Band bottom of a tetragonal array of antidots with space group P4₂/nmc

A particle in the infinite continuum has H = −∇²/(4π²) + V. The cell is spanned by perpendicular vectors of lengths 1, 1 and 1.25. With centres in fractional coordinates, V = 1.5 in balls of radius 0.15 centred at (0, 1/4, 7/8), (0, 3/4, 1/8), (1/4, 0, 3/8), (1/4, 1/2, 3/8), (1/2, 1/4, 7/8), (1/2, 3/4, 1/8), (3/4, 0, 5/8) and (3/4, 1/2, 5/8); and V = 0 elsewhere. Bound its least energy E₀.

Bounds are rounded outwards (lower ones down, upper ones up), and each term in a sum's upper bound is rounded up. Percentage widths come from the printed numbers.

The balls fill f = 8×(4π/3)×0.15³/1.25 ≈ 0.090478 of the cell. So ⟨V⟩ ≈ 0.135717, its variance is σ² ≈ 0.185156, and 0 ≤ E₀ ≤ 0.1358. Wave vectors are listed in the reciprocal basis, so exp(2πi G·r) is periodic for integers G = (h, j, l), and |G|² = h² + j² + 0.64l². The ground state is periodic, and every wave but the constant has kinetic energy t = |G|² ≥ 0.64. Temple's bound is ⟨V⟩ − σ²/(0.64 − ⟨V⟩) ≥ −0.232, no better than min V. Capping all those t at 0.64 lowers H to 0.64 + V minus 0.64 times the projector on the constant. So E is a lower bound if 0.64 + V − E is positive, with harmonic mean at least 0.64. At E = 0.0413 that mean is 1/(0.090478/2.0987 + 0.909522/0.5987) ≈ 0.64009.

The Fourier coefficients are V(G) = V f F S, where F = 3(sin x − x cos x)/x³ at x = 2π|G| × radius, and S is the mean of exp(−2πi G·r) over the centres. Let w sum |V(G)|² over a set of equivalent G, so that by Parseval the w total σ². Among the first shells, it vanishes for (0, 0, 1), (1, 0, 0), (1, 1, 0), (0, 0, 2), (1, 1, 1) and (2, 0, 0). Off the constant, H ≥ t, so by the Schur complement any E below 0.64 with Σ w/(t − E) ≤ ⟨V⟩ − E is a lower bound. Try E = 0.0873, with F and w calculated from unrounded values:

G | count | t | x | F | S | w | w/(t − 0.0873) ≤
(1, 0, 1) | 8 | 1.64 | 1.21 | 0.862 | −0.354 | 0.013677 | 0.00881
(1, 0, 2) | 8 | 3.56 | 1.78 | 0.717 | 0.5 | 0.018963 | 0.00547

The remaining 0.1525, or 82% of σ², has t ≥ 4.56 and adds at most 0.03410. The total, 0.04838, is under ⟨V⟩ − E ≥ 0.04841, so E₀ ≥ 0.0873, which beats 0.0413.

Now keep all waves below t = Λ, and write [g] for a function's matrix in them. Schur's bound subtracts ([V²] − [V]²)/(Λ − E) from [V]. Capping the kinetic energy at Λ replaces [V] by [1/(Λ + V − E)]⁻¹ − Λ + E, since a positive g is at least [1/g]⁻¹. Either way, E is a lower bound if t plus that matrix has no eigenvalue below E.

waves | Λ | Ritz (upper) | Schur | capped | width/(⟨V⟩ − E₀) | time
1 | 0.640 | 0.136 | −0.111 | 0.041 | 380% | 2 ms
19 | 2.56 | 0.128 | 0.064 | 0.086 | 168% | 3 ms
41 | 4.56 | 0.123 | 0.094 | 0.099 | 96% | 5 ms
139 | 9.64 | 0.1126 | 0.1069 | 0.1073 | 21% | 20 ms
399 | 18.2 | 0.1109 | 0.1089 | 0.1090 | 7.6% | 0.2 s
1011 | 33.4 | 0.11072 | 0.10980 | 0.10982 | 3.6% | 2.2 s

So 0.10982 ≤ E₀ ≤ 0.11072. The table's percentages take ⟨V⟩ − E₀ as 0.024997. From 139 waves on, the width falls about as Λ^−1.4. The Ritz state has kinetic energy 0.021, and 6.0% of its weight in the balls, which fill 9.0%.

Second-order perturbation theory has Σw/t ≈ 0.00834 + 0.00533, plus at most 0.03345. Its energy, in [0.0885, 0.1221], isn't placed on either side of E₀ by these bounds.

At other strengths:

V scaled by | ⟨V⟩ | capped, one wave | E₀ from 399 waves
−1 | −0.1357 | −0.9514 | [−0.1758, −0.1723]
0.25 | 0.0339 | 0.0218 | [0.03201, 0.03216]
1 | 0.1357 | 0.0413 | [0.1090, 0.1109]
4 | 0.5429 | 0.0527 | [0.269, 0.285]